Quantum Max Cut on a graph with 7 vertices and 12 edges

On 7 qubits, hᵢⱼ = (1 − SWAPᵢⱼ)/2 projects on a singlet. Bound the top eigenvalue λ of Σ hᵢⱼ over the 12 edges 1–2, 2–3, 2–4, 2–5, 2–6, 3–4, 3–7, 4–5, 4–6, 5–6, 5–7, 6–7.

Bounds are rounded outwards (lower ones down, upper ones up). Percentages come from the printed bounds, and the share of λ that the matching achieves is rounded down.

Any state's score bounds λ from below. A maximum cut, {1,3,5,6} | {2,4,7}, misses 2–4, 5–6, and scores 10/2 as a product state. Singlets on the matching 2–6, 3–7, 4–5 leave 1/4 on the other edges, and score 3 + 9/4 = 5.25.

From above, a star of d edges has Σh ≤ (d+1)/2, so the positive parts of 2⟨h⟩ − 1 form a fractional matching. Its dual, yᵢ + yⱼ ≥ 1 with y = 1/2 on every vertex, gives λ ≤ (12 + 3.5)/2 = 7.75.

Squares of Hermitian operators are nonnegative, and expand by h² = h and {hᵢⱼ, hᵢₖ} = (hᵢⱼ + hᵢₖ − hⱼₖ)/2. Images are under (5 6).
  (7 − 4h₁₂ − 2(h₂₃ + h₂₅ + h₂₆) − h₂₄)² = 49 − 26h₁₂ − 15(h₂₃ + h₂₅ + h₂₆) − 8h₂₄ − 4(h₁₃ + h₁₅ + h₁₆) − 2(h₁₄ + h₃₅ + h₃₆ + h₅₆) − (h₃₄ + h₄₅ + h₄₆), weight 36
  (7 − 3h₂₃ − 4(h₃₄ + h₃₇))² = 49 − 21h₂₃ − 26(h₃₄ + h₃₇) − 6(h₂₄ + h₂₇) − 8h₄₇, weight 13
  (8 − 3h₂₄ − 4(h₃₄ + h₄₅ + h₄₆))² = 64 − 21h₂₄ − 26(h₃₄ + h₄₅ + h₄₆) − 6(h₂₃ + h₂₅ + h₂₆) − 8(h₃₅ + h₃₆ + h₅₆), weight 22
  (8 − 3h₂₅ − 4(h₄₅ + h₅₇) − 5h₅₆)² = 64 − 19.5h₂₅ − 24(h₄₅ + h₅₇) − 27.5h₅₆ − 6(h₂₄ + h₂₇) − 7.5h₂₆ − 10(h₄₆ + h₆₇) − 8h₄₇, weight 10, 2 images
  (2 − (h₃₇ + h₅₇ + h₆₇))² = 4 − 2(h₃₇ + h₅₇ + h₆₇) − 0.5(h₃₅ + h₃₆ + h₅₆), weight 303
The weighted sum is ≥ 0, with constant 36×49 + 13×49 + 22×64 + 2×10×64 + 303×4 = 6301. Dropping non-edges, each coefficient of −h should reach 946:
  1–2: 36×26 = 936, short by 10
  2–3: 36×15 + 13×21 + 22×6 = 945, short by 1
  2–4: 36×8 + 13×6 + 22×21 + 2×10×6 = 948
  2–5, 2–6: 36×15 + 22×6 + 10×19.5 + 10×7.5 = 942, short by 4 each
  3–4: 36×1 + 13×26 + 22×26 = 946
  3–7: 13×26 + 303×2 = 944, short by 2
  4–5, 4–6: 36×1 + 22×26 + 10×24 + 10×10 = 948
  5–6: 36×2 + 22×8 + 2×10×27.5 + 303×0.5 = 949.5
  5–7, 6–7: 10×24 + 10×10 + 303×2 = 946
Since h ≤ 1, λ ≤ (6301 + 21)/946 < 6.6829.

Diagonalization certifies 6.44957 ≤ λ ≤ 6.44958. Measured from the lower end, the stars are 20% off and these squares 3.6%. At level k of a hierarchy, a semidefinite program finds the best sum of squares of degree-k polynomials in Paulis or swaps:
  Pauli level 1 (16 moments): λ ≤ 9.0001, 40% off
  swap level 1 (81 moments): λ ≤ 6.44958, <0.001% off
  Pauli level 2 (81 moments): λ ≤ 6.44958, <0.001% off
  swap level 2 (141 moments, 0.7 s): λ ≤ 6.44958, <0.001% off

Total spin 7/2 scores 0. For each lower total spin S, the top eigenvalue, and its bound from swap level 1 with ⟨hS²⟩ = S(S+1)⟨h⟩ imposed:
  S = 5/2, irrep [6,1], dimension 7 − 1 = 6: x/2 ≈ 3.202, where x⁴ − 16x³ + 87x² − 180x + 105 = 0; bound 3.202
  S = 3/2, irrep [5,2], dimension 21 − 7 = 14: x/2 ≈ 5.323, where x² − 16x + 57 = 0; bound 5.327
  S = 1/2, irrep [4,3], dimension 35 − 21 = 14: x/2 ≈ 6.450, where x⁴ − 40x³ + 591x² − 3820x + 9105 = 0; bound 6.450
Only S = 1/2 has a bound reaching λ.

By the printed squares alone, the matching achieves 5.25/6.6829 ≥ 78.5% of λ.